Do the charges −1, −1.05 and 3/2 bind at masses 1, 0.9 and 1/2?

In the 3D continuum (ħ = 1), three particles with masses 1, 0.9 and 1/2 and charges −1, −1.05 and 3/2 have
H = p₁²/2 + 5p₂²/9 + p₃² + 1.05/r₁₂ − 3/(2r₁₃) − 1.575/r₂₃.
E is the bottom of the spectrum at zero total momentum.

Final and intermediate bounds are rounded outwards (lower ones down, upper ones up), with their coefficients rounded in the safe direction. Percentages come from the printed numbers.

1. The threshold. The atom 13 has reduced mass 1/3 and energy −3/8 and the atom 23 has reduced mass 9/28 and energy −0.398671875, so binding means E < −0.398671875. Far away, particle 1 feels −0.45/r, which guarantees some binding but not how much.

2. One exponential. Any state's mean energy bounds E from above. Put r₁₂ = x + y, r₁₃ = x + z, r₂₃ = y + z, with volume r₁₂r₁₃r₂₃ dx dy dz. For the weight exp(−αx − βy − γz), let Π = αβγ. In units of 1/Π³, the overlap (the integral of 1) is 2(α + β + γ)(αβ + αγ + βγ) − 4Π, and the integral of 1/r₁₂ is 2α²β² + (α + β + γ)Π. By parts, ψ = e^(−F) has ⟨p²⟩ = ⟨∇²F⟩/2. Between two exponentials with exponents a, b and a′, b′ at a particle, its p² gives (a + b)(a′ + b′) − (ab′ + a′b)(1 − cos θ), with θ the angle there, and the integral of 1 − cos θ₁ is 4α²(β + γ). Take ψ = exp(−r₁₂/2 − 7r₁₃/2 − 4r₂₃).
ψ² has (α, β, γ) = (8, 9, 15), Π = 1080 and overlap 2·32·327 − 4·1080 = 16608. 1/r₁₂ gives 2·72² + 34560 = 44928, 1/r₁₃ gives 2·120² + 34560 = 63360 and 1/r₂₃ gives 2·135² + 34560 = 71010.
Then p₁² gives (1/2)·44928 + (7/2)·63360 = 244224, p₂² gives (1/2)·44928 + 4·71010 = 306504 and p₃² gives (7/2)·63360 + 4·71010 = 505800. The kinetic energy is (1/2)·244224 + (5/9)·306504 + 505800 = 798192 and the net attraction is −1.05·44928 + (3/2)·63360 + 1.575·71010 = 159706.35.
Multiplying the exponents by λ gives ⟨H⟩ ≤ 48.0607λ² − 9.61623λ. At λ ≈ 0.1000, E ≤ −9.61623²/(4·48.0607) ≤ −0.48101. That is 20.7% below −0.398671875.

3. Two exponentials. Take ψ = φ + 0.9χ, with φ = exp(−r₁₂ − 3r₁₃ − 8r₂₃) and χ = exp(−r₁₂ − 8r₁₃ − 3r₂₃).
φ² has (α, β, γ) = (8, 18, 22), Π = 3168 and overlap 2·48·716 − 4·3168 = 56064. 1/r₁₂ gives 2·144² + 152064 = 193536, 1/r₁₃ gives 2·176² + 152064 = 214016 and 1/r₂₃ gives 2·396² + 152064 = 465696.
Then p₁² gives 193536 + 3·214016 = 835584, p₂² gives 193536 + 8·465696 = 3919104 and p₃² gives 3·214016 + 8·465696 = 4367616. The kinetic energy is (1/2)·835584 + (5/9)·3919104 + 4367616 = 6962688 and the net attraction is −1.05·193536 + (3/2)·214016 + 1.575·465696 = 851282.4.
φχ has (α, β, γ) = (13, 13, 22), Π = 3718 and overlap 2·48·741 − 4·3718 = 56264. 1/r₁₂ gives 2·169² + 178464 = 235586, 1/r₁₃ gives 2·286² + 178464 = 342056 and 1/r₂₃ gives 2·286² + 178464 = 342056. The three 1 − cos θ give 23660, 23660 and 50336.
Then p₁² gives 36·56264 − 11·23660 = 1765244, p₂² gives 36·56264 − 11·23660 = 1765244 and p₃² gives 121·56264 − 73·50336 = 3133416. The kinetic energy is (1/2)·1765244 + (5/9)·1765244 + 3133416 = 44970562/9 and the net attraction is −1.05·235586 + (3/2)·342056 + 1.575·342056 = 804456.9.
χ² has (α, β, γ) = (18, 8, 22), Π = 3168 and overlap 2·48·716 − 4·3168 = 56064. 1/r₁₂ gives 2·144² + 152064 = 193536, 1/r₁₃ gives 2·396² + 152064 = 465696 and 1/r₂₃ gives 2·176² + 152064 = 214016.
Then p₁² gives 193536 + 8·465696 = 3919104, p₂² gives 193536 + 3·214016 = 835584 and p₃² gives 8·465696 + 3·214016 = 4367616. The kinetic energy is (1/2)·3919104 + (5/9)·835584 + 4367616 = 20374144/3 and the net attraction is −1.05·193536 + (3/2)·465696 + 1.575·214016 = 832406.4.
Relative to φ², the other two have the weights 1.8·(144/169)³ ≈ 1.113525 and 0.81·1³ = 0.81. The sums are about 164127 for the norm, 18027700 for the kinetic energy and 2421310 for the attraction.
Multiplying the exponents by λ gives ⟨H⟩ ≤ 109.840λ² − 14.7526λ. At λ ≈ 0.06715, E ≤ −14.7526²/(4·109.840) ≤ −0.49535.

Result: E ≤ −0.49535. The system is bound by at least 0.49535 − 0.398671875 ≥ 0.09667, or about 24.2% of the atom's binding energy. A large basis gives −0.50867 (uncertified), so the proof finds about 88% of the binding.
Step 3's state has ⟨1/r₁₂⟩ ≤ 0.251, ⟨1/r₁₃⟩ ≈ 0.398 and ⟨1/r₂₃⟩ ≈ 0.417. So it stays below −0.398671875 while the coefficient of 1/r₁₂ is under 1.05 + 0.09667/0.251 ≥ 1.43.

Second case. Three particles with masses 1, 0.9 and 1/2 and charges −1, −1.2 and 3/2 have
H = p₁²/2 + 5p₂²/9 + p₃² + 1.2/r₁₂ − 3/(2r₁₃) − 1.8/r₂₃.

1. The threshold. The atom 13 has reduced mass 1/3 and energy −3/8 and the atom 23 has reduced mass 9/28 and energy −729/1400, so binding means E < −729/1400 ≈ −0.52071. Far away, particle 1 feels −0.3/r, which guarantees some binding but not how much.

2. One exponential. Take ψ = exp(−r₁₂/2 − 2r₁₃ − 11r₂₃/2).
ψ² has (α, β, γ) = (5, 12, 15), Π = 900 and overlap 2·32·315 − 4·900 = 16560. 1/r₁₂ gives 2·60² + 28800 = 36000, 1/r₁₃ gives 2·75² + 28800 = 40050 and 1/r₂₃ gives 2·180² + 28800 = 93600.
Then p₁² gives (1/2)·36000 + 2·40050 = 98100, p₂² gives (1/2)·36000 + (11/2)·93600 = 532800 and p₃² gives 2·40050 + (11/2)·93600 = 594900. The kinetic energy is (1/2)·98100 + (5/9)·532800 + 594900 = 939950 and the net attraction is −1.2·36000 + (3/2)·40050 + 1.8·93600 = 185355.
Multiplying the exponents by λ gives ⟨H⟩ ≤ 56.7603λ² − 11.1929λ. At λ ≈ 0.09860, E ≤ −11.1929²/(4·56.7603) ≤ −0.55179. That is 6.0% below −729/1400.

3. Two exponentials. Take ψ = φ + 2χ/3, with φ = exp(−6r₁₃ − 4r₂₃) and χ = exp(−r₁₂ − r₁₃ − 7r₂₃).
φ² has (α, β, γ) = (12, 8, 20), Π = 1920 and overlap 2·40·496 − 4·1920 = 32000. 1/r₁₂ gives 2·96² + 76800 = 95232, 1/r₁₃ gives 2·240² + 76800 = 192000 and 1/r₂₃ gives 2·160² + 76800 = 128000.
Then p₁² gives 6·192000 = 1152000, p₂² gives 4·128000 = 512000 and p₃² gives 6·192000 + 4·128000 = 1664000. The kinetic energy is (1/2)·1152000 + (5/9)·512000 + 1664000 = 22720000/9 and the net attraction is −1.2·95232 + (3/2)·192000 + 1.8·128000 = 404121.6.
φχ has (α, β, γ) = (8, 12, 18), Π = 1728 and overlap 2·38·456 − 4·1728 = 27744. 1/r₁₂ gives 2·96² + 65664 = 84096, 1/r₁₃ gives 2·144² + 65664 = 107136 and 1/r₂₃ gives 2·216² + 65664 = 158976. The three 1 − cos θ give 7680, 14976 and 25920.
Then p₁² gives 12·27744 − 6·7680 = 286848, p₂² gives 32·27744 − 4·14976 = 827904 and p₃² gives 80·27744 − 46·25920 = 1027200. The kinetic energy is (1/2)·286848 + (5/9)·827904 + 1027200 = 4891712/3 and the net attraction is −1.2·84096 + (3/2)·107136 + 1.8·158976 = 345945.6.
χ² has (α, β, γ) = (4, 16, 16), Π = 1024 and overlap 2·36·384 − 4·1024 = 23552. 1/r₁₂ gives 2·64² + 36864 = 45056, 1/r₁₃ gives 2·64² + 36864 = 45056 and 1/r₂₃ gives 2·256² + 36864 = 167936.
Then p₁² gives 45056 + 45056 = 90112, p₂² gives 45056 + 7·167936 = 1220608 and p₃² gives 45056 + 7·167936 = 1220608. The kinetic energy is (1/2)·90112 + (5/9)·1220608 + 1220608 = 17494016/9 and the net attraction is −1.2·45056 + (3/2)·45056 + 1.8·167936 = 315801.6.
Relative to φ², the other two have the weights (4/3)·(10/9)³ ≈ 1.828989 and (4/9)·(15/8)³ = 375/128. The sums are about 151743.5 for the norm, 11201410 for the kinetic energy and 1962052 for the attraction.
Multiplying the exponents by λ gives ⟨H⟩ ≤ 73.8181λ² − 12.9300λ. At λ ≈ 0.08758, E ≤ −12.9300²/(4·73.8181) ≤ −0.56620.

Result: E ≤ −0.56620. The system is bound by at least 0.56620 − 729/1400 ≥ 0.04548, or about 8.7% of the atom's binding energy. A large basis gives −0.57873 (uncertified), so the proof finds about 78% of the binding.
Step 3's state has ⟨1/r₁₂⟩ ≤ 0.220, ⟨1/r₁₃⟩ ≈ 0.300 and ⟨1/r₂₃⟩ ≈ 0.526. So it stays below −729/1400 while the coefficient of 1/r₁₂ is under 1.2 + 0.04548/0.220 ≥ 1.40.